7 repelling beads joined by 11 springs

Classical beads a to g move in three dimensions. Each of the springs ab, bc, be, cd, ce, cf, cg, de, ef, eg, fg has the energy r²/2, and each of the 21 pairs of beads adds 1/r, r being their distance. Springs can cross. Enclose the lowest energy E₀.

Bounds are rounded outwards (lower ones down, upper ones up), the best c down, and energies in other dimensions up. Unless stated otherwise, gaps come from the printed bounds.

For any w > 0, 1/r ≥ m(w) − wr²/2 with m = (3/2)w^(1/3), and equality at w = 1/r³. Giving each pair a weight w leaves Σ m(w) plus a quadratic form in the positions, with the matrix Ω = L − L(w), where L is the springs' graph Laplacian and L(w) that of the weights. So Ω ⪰ 0 proves E₀ ≥ Σ m(w).

Equal weights. The degrees are 1, 3, 5, 2, 5, 3, 3, and det(λ − L) = λ(λ − 2)(λ − 4)(λ − 6)(λ³ − 10λ² + 26λ − 14). Its lowest nonzero root, 0.7269, must cover the eigenvalue 7w of L(w), so w = 0.1038 (rounded down) and E₀ ≥ 14.80.

Paths. There are 11, 7, 3 pairs at graph distances D = 1, 2, 3. Try w = c/D³. By Cauchy–Schwarz a pair's r² is at most D times the sum of r² along a shortest path, so it loads each spring there by c/D², shared equally among such paths. The loads, divided by c, are
ab: 1 + 2/4 + 3/9 = 1.8333
bc be: 1 + (5/2)/4 + (3/2)/9 = 1.7917
cd de: 1 + (3/2)/4 + (1/2)/9 = 1.4306
cf cg ef eg: 1 + 1/4 + (1/2)/9 = 1.3056
ce fg: 1
Loads up to 1 keep Ω ⪰ 0, so c ≈ 0.5455. The unrounded c gives m ≈ 1.2256, 0.6128, 0.4085 and E₀ ≥ 18.99. Testing Ω directly allows c = 0.6057, for 19.67.

Free weights. E is convex in the Gram matrix of the beads, so its minimum in 6 dimensions is easy to find, and its unrounded distances give the best w, here rounded down.
pairs | D | r | w | m | r in 3D
ab | 1 | 1.249 | 0.512 | 1.2000 | 1.25
bc be | 1 | 1.287 | 0.469 | 1.1654 | 1.29
cd de | 1 | 1.169 | 0.625 | 1.2825 | 1.17
ce | 1 | 0.836 | 1.71 | 1.7937 | 0.83
cf cg ef eg | 1 | 1.122 | 0.708 | 1.3369 | 1.13
fg | 1 | 0.960 | 1.13 | 1.5624 | 0.93
ac ae | 2 | 2.502 | 0.0638 | 0.5994 | 2.51
bd | 2 | 1.858 | 0.155 | 0.8058 | 1.79
bf bg | 2 | 2.027 | 0.12 | 0.7399 | 1.85–2.25
df dg | 2 | 1.809 | 0.168 | 0.8277 | 1.61–2.06
ad | 3 | 2.974 | 0.038 | 0.5043 | 2.89
af ag | 3 | 3.210 | 0.0302 | 0.4671 | 2.98–3.49
Ω has the diagonal 0.262, 1.155, 0.716, 0.221, 0.716, 0.136, 0.136, and exact elimination finds only the positive pivots 0.262, 0.246, 0.01, 0.005, 0.006, 0.003. So E₀ ≥ 21.377. Weights of 14 digits (<0.01 s) give 21.388, and with the best of 150 descents in 3D,
21.388 ≤ E₀ ≤ 21.439.

Relative to the upper bound, the gap is 31% with equal weights, 11% with paths, 8.3% with the best c and 0.24% with free weights. The relaxed optimum spans 4 dimensions (numerically), with Σx² = 7.91, 1.92, 0.460, 0.349 along its principal axes. The trial has Σx² = 8.16, 2.18, 0.347. Of the gap, from unrounded values, 1.0% is the quadratic form Ω, and the tangents lose 99.0%, led by the rows of df (51.6%), bf (28.5%) and af (11.6%). The best energies found in 1D (24.506) and in 2D (21.802) obey the same bound.